Three bosons in a tilted box with a barrier, in one dimension

Three bosons (ħ = m = 1) move in the continuum between hard walls at x = ±6, in the potential v(x) = 0.2x + 4χ[0.75, 1.25], where χ is 1 on its interval and 0 elsewhere. They have the softened dipolar repulsion w(r) = 0.5/(r² + 0.5625)^(3/2). E is the lowest level, and E′ the second level.

Bounds, including those on one-particle levels and Onsager's cost, are rounded outwards (lower ones down, upper ones up). Gaps come from the printed numbers.

The lowest one-particle levels are:
orbital | free wavenumber | energy to first order in v | certified at least
1 | (1/12)π | 0.034 + 0.311 | −0.566
2 | (1/6)π | 0.137 + 0.084 | −0.079
3 | (1/4)π | 0.308 + 0.167 | 0.421
4 | (1/3)π | 0.548 + 0.246 | 0.810
5 | (5/12)π | 0.857 + 0.032 | 1.086
Dropping w gives E ≥ −3 × 0.566 = −1.698.

Onsager: w is positive definite, so the three particles with countercharges 0.7, 0.8 and 0.6 at −4.75, −3.5 and −1.75 have energy ≥ 0, self-terms included. In place of their repulsion, v gains 0.7w(|x + 4.75|) + 0.8w(|x + 3.5|) + 0.6w(|x + 1.75|), at a cost of ½(3 + 0.7² + 0.8² + 0.6²)w(0) + 0.56w(1.25) + 0.48w(1.75) + 0.42w(3) ≤ 2.794. The new levels give E ≥ 3 × 0.218 − 2.794 = −2.140, worse than dropping w.

A preliminary trial state gives E ≤ −0.7. Bazley's inequality w ≥ P[P(w + c)⁻¹P]⁻¹P − c holds for any projection P and shift c > 0. If P keeps the orbital products with energy under the cutoff −0.7 + 3c, all others stay at or above −0.7, and a finite matrix gives the bound. Projected singly, the pairs in the orbitals (1,1,1), even or odd under exchange, would trade means for harmonic means:
pair | number | ⟨w⟩ | 1/⟨1/(w + 0.3)⟩ − 0.3
(1,1) even | 3 | 0.457 | 0.281
First order is about −1.698 + 3 × 0.457 ≈ −0.327. The cutoff 0.2 keeps nine states and gives −0.859. The best trial state's main configurations in the first eight orbitals have these uncertified weights.
orbitals | energy | in that matrix's lowest state | in the best trial state
(1,1,1) | −3 × 0.566 = −1.698 | 0.6704 | 0.5802
(1,1,2) | −2 × 0.566 − 0.079 = −1.211 | 0.2448 | 0.2837
(1,1,3) | −2 × 0.566 + 0.421 = −0.711 | 0.0551 | 0.0824
(1,2,2) | −0.566 − 2 × 0.079 = −0.724 | 0.0139 | 0.0235
(2,2,2) | −3 × 0.079 = −0.237 | 0.0047 | 0.0076
(1,2,3) | −0.566 − 0.079 + 0.421 = −0.224 | 0.0074 | 0.0071
(1,1,5) | −2 × 0.566 + 1.086 = −0.046 | 0.0033 | 0.0034
all others | – | 0.0004 | 0.0121

Rayleigh–Ritz gives upper bounds, and gaps are relative to w's effect, 0.988.
c | cutoff | states | lower | upper | gap | time
0.3 | 0.2 | 9 | −0.86 | −0.67 | 19% | 40 ms
0.7 | 1.4 | 28 | −0.761 | −0.690 | 7.2% | 50 ms
1.5 | 3.8 | 99 | −0.722 | −0.705 | 1.7% | 60 ms
3 | 8.3 | 323 | −0.7120 | −0.7090 | 0.30% | 0.11 s
7 | 20.3 | 1264 | −0.70992 | −0.70973 | 0.019% | 1.1 s
So −0.70992 ≤ E ≤ −0.70973. The trial state has ⟨Σw⟩ ≈ 0.680 and largest natural occupations 2.747, 0.212, 0.035, 0.005.

The same method encloses the other states.
state | bound without w | main orbitals and weight | lower | upper | minus E
second level | −1.211 | (1,1,2), 32% | −0.25961 | −0.25936 | [0.45012, 0.45056]
third level | −0.724 | (1,1,4), 83% | 0.04209 | 0.04223 | [0.75182, 0.75215]

Other repulsions give:
w | E | E′ − E
0.05/(r² + 0.5625)^(3/2) | [−1.56277, −1.56273] | [0.46984, 0.47000]
0.125/(r² + 0.5625)^(3/2) | [−1.37913, −1.37901] | [0.44864, 0.44931]
0.25/(r² + 0.5625)^(3/2) | [−1.1152, −1.1135] | [0.4298, 0.4332]
0.75/(r² + 0.5625)^(3/2) | [−0.4157, −0.4121] | [0.4800, 0.4878]